Bazley against Temple for (p̄, K⁻, ⁷Li)

With rounded mass ratios and Coulomb forces alone, (p̄, K⁻, ⁷Li) has masses 15/8, 1 and 13 and charges −1, −1 and 3. In the 3D continuum (ħ = 1),
H = 4p₁²/15 + p₂²/2 + p₃²/26 + 1/r₁₂ − 3/r₁₃ − 3/r₂₃.
E is the bottom of the spectrum at zero total momentum.

Final and intermediate bounds are rounded outwards (lower ones down, upper ones up), with the masses around a fixed centre rounded up. Gaps come from the printed bounds.

1. Bazley's projection. Since p₃² = (p₁ + p₂)² = p₁²/2 − p₂² + 2((1/2)p₁ + p₂)², the kinetic energy is at least that of masses 1.75 and 1.09 around a fixed centre. Without 1/r₁₂ the ground state is exp(−21r₁₃/4 − 3.27r₂₃), at −63/8 − 4.905 = −12.78, and the next level is 3.67875 higher. That alone gives E ≥ −12.78. The bare ground state has ⟨r₁₂⟩ = 3/(21/2) + 3/6.54 − (3·(21/4)² + 7·(21/4)·3.27 + 3·3.27²)/(2·8.52³) ≤ 0.5545, so by Cauchy–Schwarz 1/r₁₂ is at least 1/0.5545 times its projector. That lifts this one state and leaves the next level where it is.
E ≥ −12.78 + min(1/0.5545, 3.67875) ≥ −10.977. It also shows that H's second level is at least −9.102.

2. Unscreened exponents. For ψ = exp(−4.92r₁₃ − 2.79r₂₃),
Hψ/ψ = −7525371/650000 + 4/(1625r₁₃) + 3/(650r₂₃) + 1/r₁₂ − (34317/32500)·cos θ, with θ the angle at 3.
1/r₁₃ has mean and standard deviation 4.92, and 1/r₂₃ has 2.79; cos θ has mean 0 and variance 1/3. These are independent. Particle 2's cloud has the potential 1/r − (2.79 + 1/r)e^(−5.58r), and ⟨1/r₁₂²⟩ = ∫k dk/((1 + k²/96.8256)(1 + k²/31.1364))².
⟨1/r₁₂⟩ = 4.92·2.79·(4.92² + 3·4.92·2.79 + 2.79²)/7.71³ ≈ 2.19152
⟨1/r₁₂²⟩ = 2·13.7268²·31.9905/16.4223² − 8·13.7268⁴·ln(4.92/2.79)/16.4223³ ≈ 8.32229, so Var(1/r₁₂) ≈ 3.5195
⟨1/(r₁₂r₁₃)⟩ = 4.92²·2.79·10.5/7.71² ≈ 11.9293, so their covariance is about 1.1470
⟨1/(r₁₂r₂₃)⟩ = 2.79²·4.92·12.63/7.71² ≈ 8.13707, so their covariance is about 2.0227
⟨cos θ/r₁₂⟩ = 13.7268²/7.71³ ≈ 0.41113
H's mean is −7525371/650000 + (4/1625)·4.92 + (3/650)·2.79 + 2.19152, between −9.361 and −9.360, so E ≤ −9.360. Its variance, about ((4/1625)·4.92)² + ((3/650)·2.79)² + (34317/32500)²/3 + 3.5195 + (8/1625)·1.1470 + (3/325)·2.0227 − (34317/16250)·0.41113, is at most 3.048.
Temple's inequality, mean − variance/(second level − mean), gives E ≥ −9.361 − 3.048/(9.360 − 9.102) ≥ −21.175.

3. Screened exponents. For ψ = exp(−4.8r₁₃ − 2.2r₂₃),
Hψ/ψ = −15659/1625 − 23/(325r₁₃) − 41/(65r₂₃) + 1/r₁₂ − (264/325)·cos θ.
1/r₁₃ has mean and standard deviation 4.8, and 1/r₂₃ has 2.2.
⟨1/r₁₂⟩ = 4.8·2.2·(4.8² + 3·4.8·2.2 + 2.2²)/7³ ≈ 1.833684
⟨1/r₁₂²⟩ = 2·10.56²·27.88/18.2² − 8·10.56⁴·ln(4.8/2.2)/18.2³ ≈ 5.897857, so Var(1/r₁₂) ≈ 2.5355
⟨1/(r₁₂r₁₃)⟩ = 4.8²·2.2·9.2/7² ≈ 9.516931, so their covariance is about 0.71525
⟨1/(r₁₂r₂₃)⟩ = 2.2²·4.8·11.8/7² ≈ 5.594645, so their covariance is about 1.5605
⟨cos θ/r₁₂⟩ = 10.56²/7³ ≈ 0.32511
H's mean is −15659/1625 − (23/325)·4.8 − (41/65)·2.2 + 1.833684, between −9.531 and −9.530, so E ≤ −9.530. Its variance, about ((23/325)·4.8)² + ((41/65)·2.2)² + (264/325)²/3 + 2.5355 − (46/325)·0.71525 − (82/65)·1.5605 − (528/325)·0.32511, is at most 2.199.
Temple's inequality gives E ≥ −9.531 − 2.199/(9.530 − 9.102) ≥ −14.669.

4. Retuned exponents, aimed at Temple's bound. For ψ = exp(−4.84r₁₃ − 2.33r₂₃),
Hψ/ψ = −19638577/1950000 − 226/(4875r₁₃) − 319/(650r₂₃) + 1/r₁₂ − (28193/32500)·cos θ.
1/r₁₃ has mean and standard deviation 4.84, and 1/r₂₃ has 2.33.
⟨1/r₁₂⟩ = 4.84·2.33·(4.84² + 3·4.84·2.33 + 2.33²)/7.17³ ≈ 1.917852
⟨1/r₁₂²⟩ = 2·11.2772²·28.8545/17.9967² − 8·11.2772⁴·ln(4.84/2.33)/17.9967³ ≈ 6.432156, so Var(1/r₁₂) ≈ 2.7540
⟨1/(r₁₂r₁₃)⟩ = 4.84²·2.33·9.5/7.17² ≈ 10.08630, so their covariance is about 0.80390
⟨1/(r₁₂r₂₃)⟩ = 2.33²·4.84·12.01/7.17² ≈ 6.138495, so their covariance is about 1.6699
⟨cos θ/r₁₂⟩ = 11.2772²/7.17³ ≈ 0.34502
H's mean is −19638577/1950000 − (226/4875)·4.84 − (319/650)·2.33 + 1.917852, between −9.522 and −9.521, so E ≤ −9.521. Its variance, about ((226/4875)·4.84)² + ((319/650)·2.33)² + (28193/32500)²/3 + 2.7540 − (452/4875)·0.80390 − (319/325)·1.6699 − (28193/16250)·0.34502, is at most 2.051.
Temple's inequality gives E ≥ −9.522 − 2.051/(9.521 − 9.102) ≥ −14.417.

Result: −10.977 ≤ E ≤ −9.530. Relative to the trial state's total binding, 9.530, the gaps are 34.1% (no repulsion), 15.2% (Bazley), 122% (Temple, unscreened exponents), 53.9% (Temple, screened exponents) and 51.3% (Temple, retuned exponents). A large basis gives −9.565 (uncertified), 1.412 above the lower bound and 0.035 below the upper. By Eckart's inequality, the ground state's weight in exp(−4.8r₁₃ − 2.2r₂₃) is at least (9.530 − 9.102)/(10.977 − 9.102) ≥ 0.22.